²⁶Mg in the p1/2–s1/2–d5/2 shell model with a contact force, spin 2

²⁶Mg is modelled as six protons and eight neutrons outside an inert ¹²C core, in the finite basis of the orbits 0p1/2, 1s1/2 and 0d5/2 at ε = 0, 3.1 and 3.9 MeV. They interact only through the contact force −C b³ δ(r₁ − r₂), for oscillator orbitals of length b, with C = 80 MeV. Bound E, the lowest of the 253 levels with spin I = 2 and either parity.

Bounds are rounded outwards (lower ones down, upper ones up). Gaps come from the printed numbers, and each set of other percentages is rounded to sum to 100%.

Diagonal elements of the interaction V, in MeV:
p1/2–p1/2, J = 0, 1: −2.12, −2.12
p1/2–s1/2, J = 0, 1: −2.33, −1.55 (T = 0) and 0, −0.78 (T = 1)
p1/2–d5/2, J = 2, 3: −2.96, −1.69 (T = 0) and 0, −1.27 (T = 1)
s1/2–s1/2, J = 0, 1: −3.25, −3.25
s1/2–d5/2, J = 2, 3: −0.63, −1.59 (T = 0) and −0.95, 0 (T = 1)
d5/2–d5/2, J = 0…5: −4.00, −2.17, −0.91, −1.22, −0.38, −1.90
Between J = 0 pairs in p1/2, s1/2, d5/2, V ≈ [−2.12, −1.16, −2.57; −1.16, −3.25, −1.37; −2.57, −1.37, −4.00].

Average over all determinants of protons (p1/2)² (s1/2)² (d5/2)², neutrons (p1/2)² (s1/2)² (d5/2)⁴. Pair counts times means of the unrounded V, isospin 0 then 1, are 3·(−2.1165) + 3·(−2.1165) for p1/2–p1/2, 4·(−1.7461) + 12·(−0.5820) for p1/2–s1/2, 6·(−2.2223) + 18·(−0.7408) for p1/2–d5/2, 3·(−3.2540) + 3·(−3.2540) for s1/2–s1/2, 6·(−1.1905) + 18·(−0.3968) for s1/2–d5/2 and (14/3)·(−1.7143) + (31/3)·(−0.8000) for d5/2–d5/2. With Σε = 35.8, this centroid, taken without regard to spin, is −67.61.

H is the sum over 91 pairs of V + (ε₁ + ε₂)/13, whose lowest eigenvalues, with their (J, T), are at least −6.319 (0⁺, 1), −3.890 (1⁺, 0), −2.664 (2⁻, 0), −2.131 (1⁺, 0), −2.090 (0⁻, 0), −1.865 (0⁺, 1), −1.792 (3⁺, 0), −1.394 (3⁻, 0) and −1.314 (1⁻, 0). So E ≥ 91·(−6.319) ≥ −575.03. By Yang's bound one pair state holds at most 14·8/(2·20) = 14/5 pairs, so filling the multiplets gives E ≥ (42/5)·(−6.319) + (42/5)·(−3.890) + 14·(−2.664) + (42/5)·(−2.131) + (14/5)·(−2.090) + (42/5)·(−1.865) + (98/5)·(−1.792) + (98/5)·(−1.394) + (7/5)·(−1.314) ≥ −226.76.

Minimizing ⟨H⟩ over two-body density matrices that obey necessary conditions gives a lower bound. Coupled to good angular momentum, the matrix has 30 entries, with ⟨I²⟩ = 6 (which fixes the spin only on average) and ⟨T²⟩ ≥ 2. D, Q and G require ⟨O†O⟩ ≥ 0 for O = aa, a†a† and a†a, and T1 and T2 require ⟨O†O + OO†⟩ ≥ 0 for a†a†a† and a†a†a, in blocks labelled by the rank, parity and isospin of O. Where a row's optimum clearly violates a block not yet imposed, one is named. The last row gives up isospin averaging, to fix exactly Z = 6 valence protons.
conditions | blocks, largest size | E ≥ | gap | violated eigenvalue | time
D | 16, 3 | −428.93 | 5047% | G(1⁺, 0): −13 | 20 ms
DQ | 32, 3 | −117.84 | 616% | G(1⁺, 0): −1.4 | 30 ms
DG | 36, 3 | −86.06 | 163% | Q(3⁺, 0): −0.29 | 40 ms
DQG | 52, 3 | −81.07 | 92% | T2(3/2⁺, 1/2): −0.12 | 40 ms
+T1 | 75, 8 | −81.07 | 92% | T2(3/2⁺, 1/2): −0.12 | 90 ms
+T2 | 102, 24 | −77.73 | 44% | – | 0.3 s
+sharp Z | 110, 48 | −77.18 | 36% | – | 1 s
From above, diagonalization in the better parity sector (509 states, 90 ms) gives −74.63. So −77.18 ≤ E ≤ −74.63 MeV, with the lower bound from the +sharp Z row, whose own certificate isn't printed. Gaps to that upper bound are shares of 7.02 MeV, the trial state's gain below the centroid.

In the trial state, the DQG certificate's squares make up its gap of 6.44 MeV (G 76%, Q 24%). Of its 20 G blocks, these matter most. Listed, from unrounded values, are the lowest eigenvalue at the DQ optimum, the MeV lost if the block is dropped, its squares' value in the trial state, and the main transitions in its leading square.
block | eigenvalue | loss | value | transitions
(3⁺, 0) | −0.85 | 3.3 | 1.72 | 76% d5/2→d5/2, 16% d5/2→s1/2, 8% s1/2→d5/2
(1⁺, 0) | −1.44 | 2.0 | 0.25 | 89% p1/2→p1/2, 6% s1/2→s1/2, 5% d5/2→d5/2
(2⁺, 0) | −0.85 | 1.1 | 0.64 | 62% d5/2→s1/2, 38% s1/2→d5/2
(1⁺, 1) | −0.53 | 0.62 | 0.95 | 50% s1/2→s1/2, 25% d5/2→d5/2, 25% p1/2→p1/2
(3⁻, 0) | −0.59 | 0.54 | 0.33 | 87% d5/2→p1/2, 13% p1/2→d5/2
(5⁺, 0) | −0.46 | 0.23 | 0.70 | 100% d5/2→d5/2
(1⁻, 0) | −0.99 | 0.19 | 0.10 | 83% s1/2→p1/2, 17% p1/2→s1/2
(2⁻, 0) | −0.59 | 0.17 | 0.14 | 93% d5/2→p1/2, 7% p1/2→d5/2

The orbits' occupations (uncertified), and the number of pairs in the fullest J = 0 isotriplet:
optimum | p1/2 | s1/2 | d5/2 | pairs
DQ | 3.30 | 2.56 | 8.15 | 11.24
DQG | 3.80 | 3.02 | 7.18 | 3.69
+T1 | 3.80 | 3.02 | 7.18 | 3.69
+T2 | 3.83 | 3.57 | 6.60 | 3.30
diagonalization | 3.90 | 3.57 | 6.52 | 2.99

The lowest level of each of these spins, with the same H, has these two lower bounds and upper bound:
I | DQG | +T2, proton number fixed exactly | E ≤
0 | −81.57 | −77.93 | −77.67
2 | −81.07 | −77.18 | −74.63
4 | −79.68 | −75.24 | −73.31
6 | −77.06 | −71.90 | −69.49
8 | −73.09 | −66.90 | −66.72
Above the I = 0 level, I = 2 lies at 0.49 to 3.30, I = 4 lies at 2.43 to 4.62 and I = 6 lies at 5.77 to 8.44 MeV, and I = 8 lies above it too. A mixture of the I = 0 and 8 trial states has the same ⟨I²⟩ as I = 2 and an energy of at most −76.75, so no further positivity condition could lift that spin's bound above that energy.